What does it cost to align the spins of Gd⁹⁺?

The gadolinium ion Gd⁹⁺ has 55 electrons and a fixed nucleus, with H = Σᵢ(−½∇ᵢ² − 64/rᵢ) + W (continuum, nonrelativistic, atomic units), where W sums 1/rᵢⱼ over 1485 pairs. Bound the lowest energy E(S) at total spin S = 1/2, 9/2, 17/2, 25/2, 33/2, 41/2, 45/2, 53/2 and 55/2, and compare it with the ground state's, E₀.

Bounds, including those on the percentage cost of full polarization, are rounded outwards (lower ones down, upper ones up). Gaps and percentages come from the printed numbers.

The Hartree–Fock determinant [Kr] 4d¹⁰ 4f⁷ 5s² ⁸S° gives E₀ ≤ −10799. A multiplet of spin S or more has a component with 55/2 + S electrons up and 55/2 − S down, which fill levels separately. Without W, shell n holds n² of each at −2048/n²:

S | up, by shell | down, by shell | Σ 1/(2n²) | E(S) ≥
1/2 | 1 + 4 + 9 + 14 | 1 + 4 + 9 + 13 | 123/32 | −15744
9/2 | 1 + 4 + 9 + 16 + 2 | 1 + 4 + 9 + 9 | 3057/800 | −15652
17/2 | 1 + 4 + 9 + 16 + 6 | 1 + 4 + 9 + 5 | 3021/800 | −15468
25/2 | 1 + 4 + 9 + 16 + 10 | 1 + 4 + 9 + 1 | 597/160 | −15284
33/2 | 1 + 4 + 9 + 16 + 14 | 1 + 4 + 6 | 271/75 | −14801
41/2 | 1 + 4 + 9 + 16 + 18 | 1 + 4 + 2 | 781/225 | −14218
45/2 | 1 + 4 + 9 + 16 + 20 | 1 + 4 | 17/5 | −13927
53/2 | 1 + 4 + 9 + 16 + 24 | 1 | 149/50 | −12207
55/2 | 1 + 4 + 9 + 16 + 25 | 0 | 5/2 | −10240

This already excludes S = 55/2 for the ground state. Smearing the 55 electrons to Gaussians of width s lowers their repulsion, and their difference from a screening charge (charges q shaped like exp(−r²/a²)) has a positive Coulomb energy. Dropping that square gives Onsager's inequality W ≥ Σᵢu(rᵢ) − D, with u(r) = maxₛ[Σq erf(r/√(a² + s²))/r − 1/(√(2π)s)] and D = ΣΣqq′/√(π(a² + a′²)). That leaves independent electrons, whose lowest levels we add up. In −½∇² − 64/r + u with no condition on the spin, (q, a) = (1.9, 0.024), (6.5, 0.071), (17.6, 0.19), (28.4, 0.57) gives D ≤ 3939.78 and, per electron, the lower bounds 1s² −1755.35, 2s² −287.59, 2p⁶ −275.19, 3s² −68.70, 3p⁶ −62.95, 3d¹⁰ −51.98, 4s² −18.32, 4p⁶ −16.00, 4d¹⁰ −11.76, 5s² −6.76, 4f⁷ −6.40, so E₀ ≥ −7080.48 − 3939.78 ≥ −11021.

Refitting the screening for each S, and taking a determinant of that spin, brackets each excitation energy:

S | determinant | E(S) ≤ | E(S) ≥ | E(S) − E₀
1/2 | [Kr] 4d¹⁰ 4f⁷ 5s² | −10798 | −11021 | 0 to 223
9/2 | [Kr] 4d¹⁰ 4f⁷ 5s 5p | −10798 | −11020 | 0 to 223
17/2 | [Kr] 4d⁶ 4f⁷ 5s 5p³ 5d² | −10775 | −10992 | 0 to 246
25/2 | [Ar] 3d¹⁰ 4s² 4p³ 4d⁵ 4f⁷ 5s 5p³ 5d⁵ 6s | −10731 | −10942 | 0 to 290
33/2 | [Ar] 3d⁷ 4s 4p³ 4d⁵ 4f⁷ 5s 5p³ 5d⁵ 5f⁵ | −10557 | −10754 | 45 to 464
41/2 | [Ne] 3s² 3p⁴ 3d⁵ 4s 4p³ 4d⁵ 4f⁷ 5s 5p³ 5d⁵ 5f⁷ 6s 6p | −10302 | −10482 | 317 to 719
45/2 | [Ne] 3s 3p³ 3d⁵ 4s 4p³ 4d⁵ 4f⁷ 5s 5p³ 5d⁵ 5f⁷ 6s 6p³ | −10150 | −10320 | 479 to 871
53/2 | 1s² 2s 2p³ 3s 3p³ 3d⁵ 4s 4p³ 4d⁵ 4f⁷ 5s 5p³ 5d⁵ 5f⁷ 6s 6p³ 6d⁴ | −8915 | −9044 | 1755 to 2106
55/2 | 1s 2s 2p³ 3s 3p³ 3d⁵ 4s 4p³ 4d⁵ 4f⁷ 5s 5p³ 5d⁵ 5f⁷ 5g 6s 6p³ 6d⁴ | −7098 | −7203 | 3596 to 3923

Here are the certificates for four of these rows. For S = 25/2, (q, a) = (2.7, 0.028), (9.7, 0.095), (21.3, 0.26), (20.6, 0.82) and D ≤ 3715.53 (the unrounded sum of self-energies near 104, 395, 696, 206 and cross terms near 298, 248, 76.5, 842, 273, 576). For S = 33/2, (q, a) = (2.7, 0.028), (9.2, 0.092), (20.6, 0.27), (22, 0.89) and D ≤ 3467.62 (the unrounded sum of self-energies near 104, 367, 627, 217 and cross terms near 291, 231, 75.3, 750, 255, 550). For S = 45/2, (q, a) = (2.6, 0.028), (9.5, 0.093), (18.3, 0.31), (24, 0.96) and D ≤ 3050.68 (the unrounded sum of self-energies near 96.3, 387, 431, 239 and cross terms near 287, 172, 73.3, 606, 267, 491). For S = 55/2, (q, a) = (2.3, 0.042), (8, 0.13), (19, 0.35), (25.1, 0.98) and D ≤ 2478.56 (the unrounded sum of self-energies near 50.2, 196, 411, 256 and cross terms near 152, 140, 66.4, 459, 229, 517). Lower bounds on the filled levels:

subshell | S = 25/2 | S = 33/2 | S = 45/2 | S = 55/2
1s | 1↑ 1↓ −1761.56 | 1↑ 1↓ −1770.85 | 1↑ 1↓ −1790.25 | 1↑ −1857.99
2s | 1↑ 1↓ −293.07 | 1↑ 1↓ −302.00 | 1↑ 1↓ −318.13 | 1↑ −351.66
2p | 3↑ 3↓ −280.81 | 3↑ 3↓ −289.92 | 3↑ 3↓ −306.65 | 3↑ −345.28
3s | 1↑ 1↓ −73.47 | 1↑ 1↓ −79.32 | 1↑ −89.95 | 1↑ −103.08
3p | 3↑ 3↓ −67.78 | 3↑ 3↓ −73.84 | 3↑ −84.90 | 3↑ −99.39
3d | 5↑ 5↓ −56.87 | 5↑ 2↓ −63.60 | 5↑ −75.73 | 5↑ −92.04
4s | 1↑ 1↓ −22.01 | 1↑ −24.65 | 1↑ −29.48 | 1↑ −34.25
4p | 3↑ −19.65 | 3↑ −22.29 | 3↑ −27.19 | 3↑ −32.27
4d | 5↑ −15.31 | 5↑ −17.99 | 5↑ −23.06 | 5↑ −28.42
4f | 7↑ −9.79 | 7↑ −12.45 | 7↑ −17.88 | 7↑ −22.93
5s | 1↑ −8.04 | 1↑ −8.87 | 1↑ −10.67 | 1↑ −12.27
5p | 3↑ −7.15 | 3↑ −7.92 | 3↑ −9.67 | 3↑ −11.31
5d | 5↑ −5.60 | 5↑ −6.26 | 5↑ −7.89 | 5↑ −9.49
5f | empty | 5↑ −4.33 | 7↑ −5.73 | 7↑ −7.00
5g | empty | empty | empty | 5↑ −4.14
6s | 1↑ −4.06 | empty | 1↑ −4.81 | 1↑ −5.29
6p | empty | empty | 3↑ −4.41 | 3↑ −4.88

So E(25/2) ≥ −7226.04 − 3715.53 ≥ −10942, E(33/2) ≥ −7286.30 − 3467.62 ≥ −10754, E(45/2) ≥ −7268.75 − 3050.68 ≥ −10320 and E(55/2) ≥ −4723.89 − 2478.56 ≥ −7203. As −10754 > −10799, every ground state of Gd⁹⁺ has S ≤ 31/2. S = 25/2 is not excluded: its determinant is 68 above the best one, but its gap is 211. Between neighbouring rows the bounds prove E(33/2) < E(41/2), E(45/2) < E(53/2) and E(53/2) < E(55/2).

Each gap, split by evaluating the steps in the determinant, against its exchange energy X (uncertified):

S | gap | smearing loss | dropped square | the rest | X | gap/X
1/2 | 223 | 96 | 124 | 3 | 232 | 0.96
9/2 | 222 | 96 | 123 | 3 | 233 | 0.95
17/2 | 217 | 94 | 121 | 2 | 231 | 0.94
25/2 | 211 | 90 | 118 | 3 | 231 | 0.91
33/2 | 197 | 84 | 111 | 2 | 225 | 0.88
41/2 | 180 | 76 | 102 | 2 | 218 | 0.83
45/2 | 170 | 71 | 96 | 3 | 217 | 0.78
53/2 | 129 | 51 | 75 | 3 | 198 | 0.65
55/2 | 105 | 38 | 65 | 2 | 183 | 0.57

From S = 1/2 to 55/2 the antiparallel pairs, which no Fermi hole keeps apart, go from 756 to 0, and the smearing loss from 41% to 21% of X. Full polarization costs between 33.2% and 35.6% of the total binding energy.